Which operators carry a lower bound: one C–H σ bond and one Si–C σ bond of the molecule OC[SiH2]O

The molecule CH₆O₂Si (SMILES OC[SiH2]O, with its heavy atoms numbered from the left). Bond lengths in Å: C–Si 1.91; C–H7 1.09. We keep 4 electrons in 4 localized RHF/6-31G* orbitals, and freeze the other 38. Filled in the mean field: 1 = σ(C–H7), 2 = σ(C–Si). Empty: 3 = σ*(C–Si), 4 = σ*(C–H7).

Let a_p and b_p remove an up and a down electron from orbital p, and E_pq = a_p†a_q + b_p†b_q. Then H = Σ h_pq E_pq + ½ Σ (pq|rs) (E_pq E_rs − δ_qr E_ps) is defined by these rounded integrals, with h_pq = h_qp and (pq|rs) = (qp|rs) = (rs|pq). Any others are set to zero. That can drop small repulsion integrals, apart from their mean field, which we add to h. With that and the rounding, this H is only a model of the active space. Energies are in millihartree.
h11 = −2171, h22 = −2016, h33 = −1074, h44 = −1292, h12 = −142, h13 = −38, h14 = −171, h23 = −252, h24 = −46, h34 = −31
(11|11) = 695, (11|22) = 405, (11|33) = 328, (11|44) = 636, (22|22) = 627, (22|33) = 467, (22|44) = 415, (33|33) = 414, (33|44) = 337, (44|44) = 633
(12|12) = 19, (13|13) = 12, (14|14) = 156, (23|23) = 98, (24|24) = 22, (34|34) = 14
(11|12) = 16, (11|13) = 4, (11|23) = 96, (11|24) = 27, (22|12) = 23, (22|13) = 21, (22|14) = 94, (22|23) = 72, (22|24) = 2, (33|12) = 11, (33|13) = 13, (33|14) = 72, (33|23) = 29, (33|24) = −3, (33|34) = −2, (44|12) = 9, (44|13) = 2, (44|14) = −4, (44|23) = 104, (44|24) = 17, (44|34) = −5
(12|13) = 13, (12|14) = 9, (12|23) = 7, (12|24) = 17, (12|34) = 12, (13|14) = 3, (13|24) = 11, (13|34) = 11, (14|23) = 41, (14|24) = −8, (14|34) = −4, (23|24) = 2, (23|34) = −4, (24|34) = 15

E₀ is the lowest energy of this finite-basis H for 4 electrons with total spin 0. ⟨H⟩ is linear in the moments γ_pq = ⟨E_pq⟩ and Γ(pq|rs) = ⟨E_pq E_rs⟩ − δ_qr γ_ps, the spin-free one- and two-electron reduced density matrices (RDMs). As H is real, we can take the state to be real, with γ_pq = γ_qp and Γ(pq|rs) = Γ(rs|pq) = Γ(qp|sr). Minimizing ⟨H⟩ over all values of the moments that meet a chosen set of necessary conditions is a semidefinite program, and gives a lower bound (the variational 2-RDM method, or bootstrap).

Our operators are the excitations E_pq, the triplet excitations M_pq = √6 b_p†a_q, the singlet pairs S_pq = b_q a_p + b_p a_q, the triplet pairs T_pq = √6 a_q a_p, the hole pairs S† and T†, and c_p = √2 a_p and c†. The square roots only clear fractions. Averaging a state over all directions of its spin leaves γ and Γ unchanged, so we always do so, for trial states too. Then γ and Γ determine the averages of our operators' products, through ⟨a_p†a_q⟩ = γ_pq/2, ⟨a_p†b_r†b_s a_q⟩ = [2Γ(pq|rs) + Γ(ps|rq)]/6 and ⟨a_p†a_r†a_s a_q⟩ = [Γ(pq|rs) − Γ(ps|rq)]/6, and the same with a and b exchanged.

The N-representability conditions that we impose are:
- Sum rules, two for the number of electrons and one for the total spin: Σ γ_pp = 4, Σ_r Γ(pq|rr) = 3γ_pq and Σ_r Γ(pr|rq) = 0.
- The square O†O has ⟨O†O⟩ ≥ 0 for every real combination O of the operators in a chosen basis, so that their moment matrix ⟨A†B⟩ is positive semidefinite. It has a block for each type of operator, and the constant 1 counts as type E. Complete blocks give the P (S, T), Q (S†, T†) and G (E, M) conditions.

For a cubic operator O, the three-body terms cancel in the anticommutator {O†, O} = O†O + OO†, which we take as its square. So ⟨{O†, O}⟩ ≥ 0 is one more condition on the same moments (Erdahl). Cubic operators in the basis get blocks of their own, with entries ⟨{A†, B}⟩. The blocks Ec and Ma hold the products E_pq c_r (spin 1/2) and M_pq a_r (spin 3/2), and if complete they give the T2 condition. Sc and Ta hold S_pq c_r (spin 1/2) and T_pq a_r (spin 3/2), and give T1. Not all are independent, as S_pq c_r + S_qr c_p + S_rp c_q = 0.

This H is small enough to diagonalize, so we do that first. To make a trial state, we take the main kets of the exact lowest state, and optimize and round their amplitudes. This trial state, which we don't normalize, gives an upper bound. In its kets, pq creates the singlet pair a_p†b_q† + a_q†b_p†, and pp creates a_p†b_p†.
ψ = 1000|11 22⟩ − 89|22 44⟩ − 70|11 33⟩ − 22|14 23⟩ − 10|11 44⟩ − 9|12 44⟩ − 9|13 24⟩ + 7|33 44⟩ − 6|22 33⟩ − 4|12 33⟩ − 3|11 23⟩ − 2|13 22⟩ − 2|22 34⟩ − |11 34⟩ − |14 33⟩
Its energy is U ≈ −5493.975, and its correlation energy, counted from its first ket, is 24. The orbitals hold 1.98, 1.99, 0.01 and 0.02 electrons. By the gap we mean U minus the lower bound, and by a gain or loss a rise or fall of the lower bound. We also use E₀ to judge our progress and decide when to stop.

With every linear and quadratic operator in the basis the gap is 0.629, and we keep those throughout. We start with all 116 cubic operators as well. The bound is then −5493.989, and the gap is 0.014. The question is which of our operators the bound needs, if we let the gap grow to a limit of about 0.50. Choices are made before rounding, and ties or very near ties are broken arbitrarily. Gains, losses and computed bounds follow from the rounded gaps, so a very small gain or loss shows as zero. Moments, matrix entries, weights and other diagnostics are each rounded from unrounded values, so they can disagree in the last digits, or show as zero when small. Numbers are computed in floating point unless they are called proved. Proved bounds are rounded outwards, and the windows between them come from the printed numbers, as do percentages. By the minimizer we mean the optimal moments, taken near their analytic centre if they aren't unique.

block | operators | gap without it | gap with no other cubic block
Ec | 64 | 0.048 | 0.014
Ma | 24 | 0.014 | 0.048
Sc | 24 | 0.014 | 0.048
Ta | 4 | 0.014 | 0.629

To make the search smaller, we first try removing each whole block, largest first, and do so unless the total loss would be too great. That removes blocks Ec, Ma and Ta, which leaves a gap of 0.048. We then try removing each operator in turn, and drop S11c2, S11c4, S13c2, S13c4, S22c3, S24c1, S24c3 and S44c2, which add little. That leaves a gap of 0.049. From here we remove one operator at a time. Removing an operator is like adding an infinite ε to its diagonal entry in the moment matrix. As ε grows, the bound falls at the rate Z, the operator's diagonal entry in the certificate's Gram matrix. But Z shrinks as other operators take over, at first over the range r = −Z/(dZ/dε). So Zr is a rough guide to the loss. It is usually too low, and far too low if the others can't take over fully. One extra solve gives Z and r for every operator, from the interior-point solver's Hessian on the central path at a barrier weight of gap/200. The first time, we try every removal by solving again. After that we try the four with the least Zr, five at random, and those that lost least when last tried. We take the one that loses least, and the tables show it with a random sample of the others that we tried.

With 16 operators left, the gap is 0.049. We try 16 removals, and show 9.
operator | Z | r | Zr | loss
S11c3 | 7.1 | 0.0013 | 0.009 | 0.013
S12c3 | 78 | 0.000014 | 0.001 | 0.007
S22c4 | 1.9 | 0.00073 | 0.001 | 0.003
S33c1 | 3.7 | 0.0021 | 0.008 | 0.025
S33c2 | 94 | 0.00068 | 0.064 | 0.034
S33c4 | 0.015 | 0.34 | 0.005 | 0.012
S34c1 | 134 | 0.000040 | 0.005 | 0.007
S34c2 | 103 | 0.000042 | 0.004 | 0.012
S44c1 | 28 | 0.0010 | 0.028 | 0.065
We remove S22c4, which takes three electrons from σ(C–Si) and σ*(C–H7).

With 15 operators left, the gap is 0.052. We try 9 removals, and show 6.
operator | Z | r | Zr | loss
S11c3 | 10 | 0.0046 | 0.046 | 0.017
S12c3 | 52 | 0.000020 | 0.001 | 0.011
S12c4 | 35 | 0.000030 | 0.001 | 0.007
S14c3 | 102 | 0.000044 | 0.004 | 0.015
S23c1 | 64 | 0.000025 | 0.002 | 0.015
S44c3 | 0.0059 | 0.36 | 0.002 | 0.011
We remove S12c4, which takes three electrons from σ(C–H7), σ(C–Si) and σ*(C–H7). That makes S12c3 matter more: its loss rises from 0.011 to 0.022.

With 14 operators left, the gap is 0.059. We try 10 removals, and show 6.
operator | Z | r | Zr | loss
S12c3 | 109 | 0.000036 | 0.004 | 0.022
S14c2 | 160 | 0.00043 | 0.069 | 0.024
S14c3 | 53 | 0.000024 | 0.001 | 0.013
S34c1 | 73 | 0.000025 | 0.002 | 0.009
S34c2 | 131 | 0.00031 | 0.041 | 0.134
S44c3 | 0.011 | 0.52 | 0.006 | 0.017
We remove S34c1, which takes three electrons from σ(C–H7), σ*(C–Si) and σ*(C–H7).

With 13 operators left, the gap is 0.068. We try 9 removals, and show 6.
operator | Z | r | Zr | loss
S11c3 | 8.5 | 0.0081 | 0.069 | 0.025
S12c3 | 135 | 0.00078 | 0.11 | 0.051
S14c2 | 150 | 0.00054 | 0.081 | 0.024
S22c1 | 0.024 | 1.7 | 0.041 | 0.058
S23c4 | 58 | 0.00020 | 0.012 | 0.030
S44c1 | 28 | 0.0014 | 0.039 | 0.094
We remove S14c2, which takes three electrons from σ(C–H7), σ(C–Si) and σ*(C–H7). That makes S33c1 matter more: its loss rises from 0.151 to 0.244.
The new minimizer has Γ(12|41) = 0.0027 (−0.0001 in ψ; coefficient 18 in ⟨H⟩, counting every term with this moment). For A = S14c2, B = S33c2, C = S44c1 and D = S11c3,
⟨{A†, A}⟩ = 4 − 2γ11 − 2γ22 − 2γ44 + Γ(11|22) + 2Γ(11|44) + 2Γ(14|41) + Γ(22|44) = 0.00498
⟨{A†, B}⟩ = 4Γ(13|43) = −0.00073, ⟨{B†, B}⟩ = 8 − 4γ22 − 8γ33 + 4Γ(22|33) + 4Γ(33|33) = 0.0019
⟨{A†, C}⟩ = 2γ24 + 2Γ(12|41) − 2Γ(24|44) = 0.00017, ⟨{B†, C}⟩ = 0, ⟨{C†, C}⟩ = 8 − 4γ11 − 8γ44 + 4Γ(11|44) + 4Γ(44|44) = 0.0019
⟨{A†, D}⟩ = 2Γ(14|32) = 0.02202, ⟨{B†, D}⟩ = −4Γ(12|13) = 0.0005, ⟨{C†, D}⟩ = −4Γ(14|34) = −0.0018, ⟨{D†, D}⟩ = 8 − 8γ11 − 4γ33 + 4Γ(11|11) + 4Γ(11|33) = 0.1018
So O = A + 0.4B − 0.3C − 0.2D has ⟨{O†, O}⟩ = −0.00026, against 0.00071 in ψ.

With 12 operators left, the gap is 0.092. We try 9 removals, and show 7.
operator | Z | r | Zr | loss
S11c3 | 0.16 | 0.022 | 0.004 | 0.007
S23c4 | 122 | 0.00084 | 0.10 | 0.059
S33c1 | 10 | 0.029 | 0.29 | 0.244
S33c2 | 103 | 0.0015 | 0.15 | 0.051
S34c2 | 135 | 0.0010 | 0.14 | 0.217
S44c1 | 30 | 0.0017 | 0.051 | 0.135
S44c3 | 0.010 | 1.5 | 0.015 | 0.030
We remove S11c3, which takes three electrons from σ(C–H7) and σ*(C–Si).

With 11 operators left, the gap is 0.099. We try 8 removals, and show 5.
operator | Z | r | Zr | loss
S14c3 | 23 | 0.0027 | 0.062 | 0.048
S22c1 | 0.026 | 2.3 | 0.060 | 0.079
S33c4 | 0.00091 | 4.6 | 0.004 | 0.007
S44c1 | 31 | 0.0017 | 0.053 | 0.137
S44c3 | 0.0044 | 4.6 | 0.020 | 0.035
We remove S33c4, which takes three electrons from σ*(C–Si) and σ*(C–H7).

With 10 operators left, the gap is 0.106. We try 6 removals.
operator | Z | r | Zr | loss
S12c3 | 104 | 0.0010 | 0.10 | 0.042
S14c3 | 19 | 0.0029 | 0.055 | 0.044
S22c1 | 0.023 | 2.3 | 0.053 | 0.076
S23c4 | 105 | 0.00070 | 0.074 | 0.062
S44c1 | 31 | 0.0016 | 0.050 | 0.134
S44c3 | 0.0052 | 5.9 | 0.031 | 0.050
We remove S12c3, which takes three electrons from σ(C–H7), σ(C–Si) and σ*(C–Si). That makes S23c4 matter more: its loss rises from 0.062 to 0.227.
The new minimizer has Γ(13|31) = −0.01143 (−0.01112 in ψ; coefficient 12 in ⟨H⟩) and γ33 = 0.01159 (0.01137 in ψ). For A = S12c3, B = S23c1 and C = S44c3,
⟨{A†, A}⟩ = 4 − 2γ11 − 2γ22 − 2γ33 + 2Γ(11|22) + Γ(11|33) + 2Γ(12|21) + Γ(22|33) = 0.00553
⟨{A†, B}⟩ = −2 + γ11 + γ22 + γ33 − Γ(11|22) − Γ(12|21) + Γ(13|31) − Γ(22|33) − Γ(23|32) = −0.00547, ⟨{B†, B}⟩ = 4 − 2γ11 − 2γ22 − 2γ33 + Γ(11|22) + Γ(11|33) + 2Γ(22|33) + 2Γ(23|32) = 0.00508
⟨{A†, C}⟩ = 4Γ(14|24) = 0.078, ⟨{B†, C}⟩ = −2Γ(14|24) = −0.039, ⟨{C†, C}⟩ = 8 − 4γ33 − 8γ44 + 4Γ(33|44) + 4Γ(44|44) = 7.88
So O = A + B − 0.005C has ⟨{O†, O}⟩ = −0.00052, against 0.00015 in ψ.

Next we remove S23c1, which leaves a gap of 0.165.

With 8 operators left, the gap is 0.165. We try 7 removals.
operator | Z | r | Zr | loss
S14c3 | 5.3 | 0.0015 | 0.008 | 0.018
S22c1 | 0.0089 | 2.6 | 0.023 | 0.050
S23c4 | 91 | 0.00072 | 0.066 | 0.218
S33c1 | 6.1 | 0.011 | 0.067 | 0.222
S33c2 | 19 | 0.00084 | 0.016 | 0.014
S44c1 | 61 | 0.0023 | 0.14 | 0.248
S44c3 | 0.0010 | 20 | 0.020 | 0.033
We remove S33c2, which takes three electrons from σ(C–Si) and σ*(C–Si).
The new minimizer has γ33 = 0.01163 (0.01137 in ψ). For A = S33c2, B = S14c3, C = S33c1 and D = S22c1,
⟨{A†, A}⟩ = 8 − 4γ22 − 8γ33 + 4Γ(22|33) + 4Γ(33|33) = 0.00162
⟨{A†, B}⟩ = −2Γ(12|43) − 2Γ(13|42) = 0.00202, ⟨{B†, B}⟩ = 4 − 2γ11 − 2γ33 − 2γ44 + Γ(11|33) + 2Γ(11|44) + 2Γ(14|41) + Γ(33|44) = 0.0047
⟨{A†, C}⟩ = −4γ12 + 4Γ(12|33) = −0.0049, ⟨{B†, C}⟩ = 2γ34 − 2Γ(11|34) − 2Γ(13|41) − 2Γ(33|34) = −0.0004, ⟨{C†, C}⟩ = 8 − 4γ11 − 8γ33 + 4Γ(11|33) + 4Γ(33|33) = 0.103
⟨{A†, D}⟩ = −4Γ(13|23) = −0.0385, ⟨{B†, D}⟩ = −2Γ(23|24) = 0.002, ⟨{C†, D}⟩ = 4Γ(23|23) = −0.561, ⟨{D†, D}⟩ = 8 − 4γ11 − 8γ22 + 4Γ(11|22) + 4Γ(22|22) = 7.88
So O = A − 0.4B + 0.1C + 0.013D has ⟨{O†, O}⟩ = −0.00031, against 0.000068 in ψ.

With 7 operators left, the gap is 0.179. We try 5 removals.
operator | Z | r | Zr | loss
S14c3 | 0.82 | 0.0051 | 0.004 | 0.007
S22c1 | 0.0065 | 4.0 | 0.026 | 0.048
S23c4 | 86 | 0.00065 | 0.056 | 0.342
S34c2 | 213 | 0.0048 | 1.0 | 0.338
S44c3 | 0.0012 | 24 | 0.029 | 0.041
We remove S14c3, which takes three electrons from σ(C–H7), σ*(C–Si) and σ*(C–H7).

With 6 operators left, the gap is 0.186. We try 5 removals.
operator | Z | r | Zr | loss
S22c1 | 0.0062 | 3.9 | 0.024 | 0.045
S23c4 | 84 | 0.00064 | 0.054 | 0.342
S33c1 | 4.1 | 0.013 | 0.053 | 0.219
S34c2 | 215 | 0.0054 | 1.2 | 0.338
S44c3 | 0.0012 | 23 | 0.028 | 0.039
We remove S44c3, which takes three electrons from σ*(C–Si) and σ*(C–H7).
The new minimizer has γ44 = 0.0181 (0.0177 in ψ) and γ24 = −0.015 (0.000 in ψ; coefficient −92 in ⟨H⟩). For A = S23c4, B = S34c2, C = S44c1 and D = S44c3,
⟨{A†, A}⟩ = 4 − 2γ22 − 2γ33 − 2γ44 + 2Γ(22|33) + Γ(22|44) + 2Γ(23|32) + Γ(33|44) = 0.00504
⟨{A†, B}⟩ = −2 + γ22 + γ33 + γ44 − Γ(22|33) − Γ(23|32) + Γ(24|42) − Γ(33|44) − Γ(34|43) = −0.00485, ⟨{B†, B}⟩ = 4 − 2γ22 − 2γ33 − 2γ44 + Γ(22|33) + Γ(22|44) + 2Γ(33|44) + 2Γ(34|43) = 0.0048
⟨{A†, C}⟩ = −2Γ(12|43) − 2Γ(13|42) = 0.00229, ⟨{B†, C}⟩ = 2Γ(12|43) = −0.00205, ⟨{C†, C}⟩ = 8 − 4γ11 − 8γ44 + 4Γ(11|44) + 4Γ(44|44) = 0.0015
⟨{A†, D}⟩ = 2γ24 − 2Γ(23|34) − 2Γ(24|33) − 2Γ(24|44) = −0.031, ⟨{B†, D}⟩ = 2γ24 + 2Γ(23|34) − 2Γ(24|44) = −0.029, ⟨{C†, D}⟩ = −4γ13 + 4Γ(13|44) = 0.049, ⟨{D†, D}⟩ = 8 − 4γ33 − 8γ44 + 4Γ(33|44) + 4Γ(44|44) = 7.89
So O = A + 0.7B − 0.7C + 0.01D has ⟨{O†, O}⟩ = −0.00078, against 0.0010 in ψ.

With 5 operators left, the gap is 0.225. We try 5 removals.
operator | Z | r | Zr | loss
S22c1 | 0.0056 | 3.5 | 0.020 | 0.037
S23c4 | 91 | 0.00067 | 0.061 | 0.306
S33c1 | 5.0 | 0.012 | 0.060 | 0.202
S34c2 | 194 | 0.0028 | 0.54 | 0.301
S44c1 | 47 | 0.0041 | 0.19 | 0.211
We remove S22c1, which takes three electrons from σ(C–H7) and σ(C–Si).
The new minimizer has γ44 = 0.0184 (0.0177 in ψ). For A = S44c1, B = S34c2, C = S33c1 and D = S22c1,
⟨{A†, A}⟩ = 8 − 4γ11 − 8γ44 + 4Γ(11|44) + 4Γ(44|44) = 0.00120
⟨{A†, B}⟩ = 2Γ(12|43) = −0.00184, ⟨{B†, B}⟩ = 4 − 2γ22 − 2γ33 − 2γ44 + Γ(22|33) + Γ(22|44) + 2Γ(33|44) + 2Γ(34|43) = 0.0048
⟨{A†, C}⟩ = 4Γ(34|34) = 0.0091, ⟨{B†, C}⟩ = 2Γ(12|34) = −0.0218, ⟨{C†, C}⟩ = 8 − 4γ11 − 8γ33 + 4Γ(11|33) + 4Γ(33|33) = 0.101
⟨{A†, D}⟩ = 4Γ(24|24) = −0.110, ⟨{B†, D}⟩ = −2Γ(13|24) − 2Γ(14|23) = 0.140, ⟨{C†, D}⟩ = 4Γ(23|23) = −0.55, ⟨{D†, D}⟩ = 8 − 4γ11 − 8γ22 + 4Γ(11|22) + 4Γ(22|22) = 7.88
So O = A − 0.6B − 0.15C + 0.015D has ⟨{O†, O}⟩ = −0.00082, against 0.00081 in ψ.

We stop at four operators, the fewest that we set out to keep. The cheapest further removal, of S44c1, would leave a gap of 0.440. We end with these 4 cubic operators, for which the bound is −5494.237 and the gap is 0.262:
Block Sc: S23c4, S33c1, S34c2, S44c1

Losses don't add. Two operators that can stand in for each other lose more together than the sum, and two that need each other lose less. We try all 6 pairs that share an orbital or a block. These are the three that lose most relative to the sum and the two that lose least:
A | B | without A | without B | without both
S23c4 | S33c1 | 0.284 | 0.221 | 0.365
S23c4 | S34c2 | 0.284 | 0.287 | 0.367
S33c1 | S34c2 | 0.221 | 0.287 | 0.350
S33c1 | S44c1 | 0.221 | 0.178 | 0.304
S34c2 | S44c1 | 0.287 | 0.178 | 0.300

For comparison, a greedy search upwards from no cubic operators picks these, with the gap after each: M12a4, M21a4, M22a3 and M43a4 → 0.291.

The dual solution is a certificate: it writes ⟨H⟩ as the bound plus nonnegative terms, such as weighted squares. A term's slack is its value in ψ, so the slacks add up to the gap and show where the bound, or ψ, falls short. In a tight certificate, an operator's square can therefore have a large weight only if the operator nearly annihilates ψ. A certificate's split into squares isn't unique, so squares that we quote in different places can come from different splits.

The sum-of-squares certificate for the conditions that we chose, rounded to rational numbers and verified in exact arithmetic, proves E₀ ≥ −5494.237. These are some of its main squares:
weight | operator | slack
478 | E14 − 0.18 E11 − 0.18 E44 + 0.29 + … | 0.058
291 | E23 + 0.26 E44 + 0.24 E11 − 0.51 + … | 0.037
151 | S44 + 0.19 S33 + 0.09 S11 + 0.05 S23 + … | 0.013
108 | E11 + 0.99 E44 − 0.25 E12 − 2 + … | 0.058
199 | S34c2 + 0.46 S23c4 − 0.42 S44c1 + 0.15 S33c1 | 0.027
30 | S23c4 − 0.21 S33c1 − 0.11 S44c1 | 0.007
The sum E11 + E44 counts the electrons in σ(C–H7) and σ*(C–H7) together, and that number fluctuates much less than its parts: its variance is 0.00074 in ψ, against 0.033 for E11 alone.
Since S34c2 takes an electron from the nearly empty σ*(C–Si), and its adjoint puts an electron into the nearly full σ(C–Si), both nearly annihilate ψ, and its square averages to only 0.0038 there.
Since S23c4 takes an electron from the nearly empty σ*(C–Si), and its adjoint puts an electron into the nearly full σ(C–Si), both nearly annihilate ψ, and its square averages to only 0.0049 there.

With the trial state, we have proved −5494.237 ≤ E₀ ≤ −5493.974, a window of 0.263, or 1.1% of ψ's correlation energy. Our earlier diagonalization gave E₀ ≈ −5493.989, so the lower bound is off by 0.248 and the upper by 0.015.